Casimir bounds for Fe₁₁ as a triangulated polyhedron with 11 vertices

All 11 sites are Fe³⁺ (s = 5/2). H = Σ J Sᵢ·Sⱼ over 27 bonds (model values, cm⁻¹):
J = 20 on the path 1–2–…–11, 1–4, 1–6, 2–4, 2–6, 2–7, 2–11, 3–9, 3–11, 4–6, 4–9, 5–8, 5–9, 6–8, 7–11, 8–10, 8–11, 9–11
Bound E₀, the lowest of its 3.6×10⁸ energies, by splitting H into solvable pieces.

Bounds are rounded outwards (lower ones down, upper ones up). Gaps, the slack and its shares come from the printed numbers.

If H is a sum of pieces, E₀ is at least the sum of their lowest eigenvalues. S(A) sums the spins on the sites A, so S(A)² = Σ s(s+1) + 2Σ Sᵢ·Sⱼ. Two such spins of sizes a and b, coupled to c (written a ⊗ b → c), have S(A)·S(B) = [c(c+1) − a(a+1) − b(b+1)]/2. Images are under the 12 symmetries generated by (3 7)(4 6)(8 9), (2 4)(5 7)(9 11) and (1 10)(2 9)(4 11)(5 7)(6 8).

Minimizing each bond, E₀ ≥ −27×20×(5/2)×(5/2 + 1) = −4725. That would need S₂·S(1,3,4,6,7,11) = −6×8.75 = −52.5, below its minimum −40.

A star is a site with some of its neighbours. A linear program shares the couplings among stars:
  10 S₂·S(1,3,4,6,7,11) ≥ −10×(5/2)×(15 + 1) = −400 [6 images]
  10 S₃·S(2,4,9,11) ≥ −10×(5/2)×(10 + 1) = −275; likewise S₅·S(4,6,8,9) and S₇·S(2,6,8,11)
  10 S₁·S(2,4,6) ≥ −10×(5/2)×(15/2 + 1) = −212.5; likewise S₁₀·S(8,9,11)
Pairs in several pieces get their full J: 2×10 = 20 on 1–2, 2–3, 2–4, 2–11 (and pairs equivalent by symmetry). So E₀ ≥ −6×400 − 3×275 − 2×212.5 = −3650. No weights do better: ⟨Sᵢ·Sⱼ⟩ = −85/12 on 1–2; −6.875 on 2–3; −6.25 on 2–4; −20/3 on 2–11 (and images) obeys all such inequalities at this energy. But it makes S(1,2,4,6)² = 35 + 2×(−3×85/12 − 3×6.25) = −45, below its minimum 0.

Adding triangles and tetrahedra:
  10 S₃·S(2,4,9,11) ≥ −10×(5/2)×(10 + 1) = −275; likewise S₅·S(4,6,8,9) and S₇·S(2,6,8,11)
  10 S(1,2,4,6)² ≥ 0; likewise S(8,9,10,11)²
  5 S(2,3,11)² ≥ 5×(1/2)×(3/2) = 3.75; likewise S(2,7,11)², S(3,4,9)², S(4,5,9)², S(5,6,8)² and S(6,7,8)²
Pairs in several pieces get their full J: 2×10 = 20 on 2–3, 2–11 (and pairs equivalent by symmetry). Subtract the squares' s(s+1) terms, 170×8.75 = 1487.5. So E₀ ≥ −3×275 + 6×3.75 − 1487.5 = −2290. Bicliques such as S(2,4)·S(1,3,6) gain nothing.

S(A)², S(B)² and S(A)·S(B) commute, so mixed pieces are solvable too, bonded or not:
  4.8 S₂·S(1,3,4,6,7,11) + S(1,3,4,6,7,11)² is least at 5/2 ⊗ 6 → 7/2: 4.8×(−17.5) + 42 = −42 [6 images]
  −2 S(2,3,11)·S(5,6,8) + 0.9 S(2,3,11)² + 0.9 S(5,6,8)² is least at 1/2 ⊗ 1/2 → 1: −2×0.25 + 0.9×0.75 + 0.9×0.75 = 0.85 [3 images]
  −S(2,4)·S(8,9,10,11) + 0.2 S(2,4)² + 0.75 S(8,9,10,11)² is least at 5 ⊗ 3 → 8: −15 + 0.2×30 + 0.75×12 = 0 [6 images]
  5.6 S₃·S(2,4,9,11) + S(2,4,9,11)² is least at 5/2 ⊗ 7 → 9/2: 5.6×(−20) + 56 = −56 [3 images]
  6.7 S₁·S(2,4,6) + 1.75 S(2,4,6)² is least at 5/2 ⊗ 9/2 → 2: 6.7×(−13.75) + 1.75×24.75 = −48.8125 [2 images]
  3.8 S(2,11)·S(3,7) + 3.4 S(2,11)² − S(3,7)² is least at 3 ⊗ 5 → 2: 3.8×(−18) + 3.4×12 − 30 = −57.6 [3 images]
  −4 S₁·S₃ ≥ −4×(5/2)×(5/2) = −25; likewise S₁·S₅, S₁·S₇, S₃·S₁₀, S₅·S₁₀ and S₇·S₁₀
Pairs in several pieces get their full J: 6.7 + 4.8 + 2×2 + 3×1.5 = 20 on 1–2; 2×2 − 4 = 0 on 1–3; 2 − 2×1 = 0 on 1–8; 5.6 + 4.8 + 3.8 + 2×2 + 1.8 = 20 on 2–3; 2×4.8 + 3.5 + 2×2 + 3×1.5 + 0.4 − 2 = 20 on 2–4; 2×2 − 2×2 = 0 on 2–5, 3–5; 3×2 − 4×1 − 2 = 0 on 2–8; 6.8 + 2×4.8 + 2×2 + 2×1.8 − 4×1 = 20 on 2–11 (and pairs equivalent by symmetry). Subtract the squares' s(s+1) terms, 109.5×8.75 = 958.125. So E₀ ≥ −6×42 + 3×0.85 − 3×56 − 2×48.8125 − 3×57.6 − 6×25 − 958.125 = −1796.

Any state's mean energy bounds E₀ from above. A collinear state with 2, 4, 8, 9 down frustrates 1–6, 2–4, 3–11, 4–9, 5–6, 6–7, 7–11, 8–9, 10–11 and gives −18×125 + 9×125 = −1125. In a coupled state Sᵢ acts as gᵢS(A) (projection theorem), with g = 1 at first. Joining A to B adds the energy K times the product S(A)·S(B), where K = Σ J gᵢgⱼ over the bonds between them:
  Align S(2,8) to 5: g = 1/2.
  Align S(3,5,10) to 15/2: g = 1/3.
  Align S(6,11) to 5: g = 1/2.
  S(2,8) with S(6,11), 5 ⊗ 5 → 5: product (30 − 30 − 30)/2 = −15, K = 4×20×(1/2)×(1/2) = 20, energy −300; g scales by 1/2 and 1/2.
  S(3,5,10) with S₉, 15/2 ⊗ 5/2 → 5: product (30 − 63.75 − 8.75)/2 = −21.25, K = 3×20×(1/3) = 20, energy −425; g scales by (63.75 − 21.25)/30 = 17/12 and −5/12.
  S₁ with S(3,5,9,10), 5/2 ⊗ 5 → 15/2: product (63.75 − 8.75 − 30)/2 = 12.5, K = 0, energy 0; g scales by (8.75 + 12.5)/63.75 = 1/3 and 2/3.
  S(1,3,5,9,10) with S₄, 15/2 ⊗ 5/2 → 5: product (30 − 63.75 − 8.75)/2 = −21.25, K = 20×(1/3) + 2×20×(17/54) + 20×(−5/18) = 370/27, energy −15725/54; g scales by (63.75 − 21.25)/30 = 17/12 and −5/12.
  S(1,3,4,5,9,10) with S₇, 5 ⊗ 5/2 → 15/2: product (63.75 − 30 − 8.75)/2 = 12.5, K = 0, energy 0; g scales by (30 + 12.5)/63.75 = 2/3 and 1/3.
  S(1,3,4,5,7,9,10) with S(2,6,8,11), 15/2 ⊗ 5 → 5/2: product (8.75 − 63.75 − 30)/2 = −42.5, K = 2×20×(1/4)×(17/54) + 6×20×(1/4)×(289/972) + 2×20×(−5/18)×(1/4) + 4×20×(1/4)×(1/3) + 2×20×(−85/324)×(1/4) = 40/3, energy −1700/3.
So E₀ ≤ −300 − 425 − 15725/54 − 1700/3 = −85475/54, with S = 5/2.

method | certified E₀ | relative gap to −1645.1
27 bonds | ≥ −4725.0 | 187%
+ 383 stars | ≥ −3650.0 | 122%
+ 22 triangles and tetrahedra | ≥ −2290.0 | 39%
+ 48 bicliques | ≥ −2290.0 | 39%
29 pieces as above | ≥ −1796.0 | 9.2%
best mixed pieces found on pairs, ≤ 6 connected sites, stars or bicliques (0.1 s) | ≥ −1791.4 | 8.9%
SDP, ⟨O†O⟩ ≥ 0 for O linear in the spins (10 moments, <0.1 s) | ≥ −1995.1 | 21%
SDP, O quadratic (181 moments, 0.1 s) | ≥ −1686.9 | 2.5%
collinear | ≤ −1125.0 | 32%
coupled | ≤ −1582.8 | 3.8%
matrix-product state (80 multiplets kept, S = 5/2, 5 s) | ≤ −1645.1 | 0

Uncertified ⟨Sᵢ·Sⱼ⟩, averaged over images, in the matrix-product state (coupled state in brackets): −4.75 (−4.53) on 1–2, −4.54 (−4.53) on 2–3, 0.70 (0.66) on 2–4, −1.14 (−0.53) on 2–11. The last split's slack, −1645.1 + 1796 = 150.9, divides among its pieces by how far their means in that state (from unrounded correlations) exceed their minima:
piece | mean | minimum | share with images
3.8 S(2,11)·S(3,7) + 3.4 S(2,11)² − S(3,7)² | −46.3 | −57.6 | 22%
−S(2,4)·S(8,9,10,11) + 0.2 S(2,4)² + 0.75 S(8,9,10,11)² | 5.2 | 0 | 21%
4.8 S₂·S(1,3,4,6,7,11) + S(1,3,4,6,7,11)² | −37.3 | −42 | 19%
−2 S(2,3,11)·S(5,6,8) + 0.9 S(2,3,11)² + 0.9 S(5,6,8)² | 8.8 | 0.85 | 16%
6.7 S₁·S(2,4,6) + 1.75 S(2,4,6)² | −42.2 | −48.8125 | 9%
5.6 S₃·S(2,4,9,11) + S(2,4,9,11)² | −52.4 | −56 | 7%
−4 S₁·S₃ | −23.3 | −25 | 7%
Rounding makes the shares total 101%.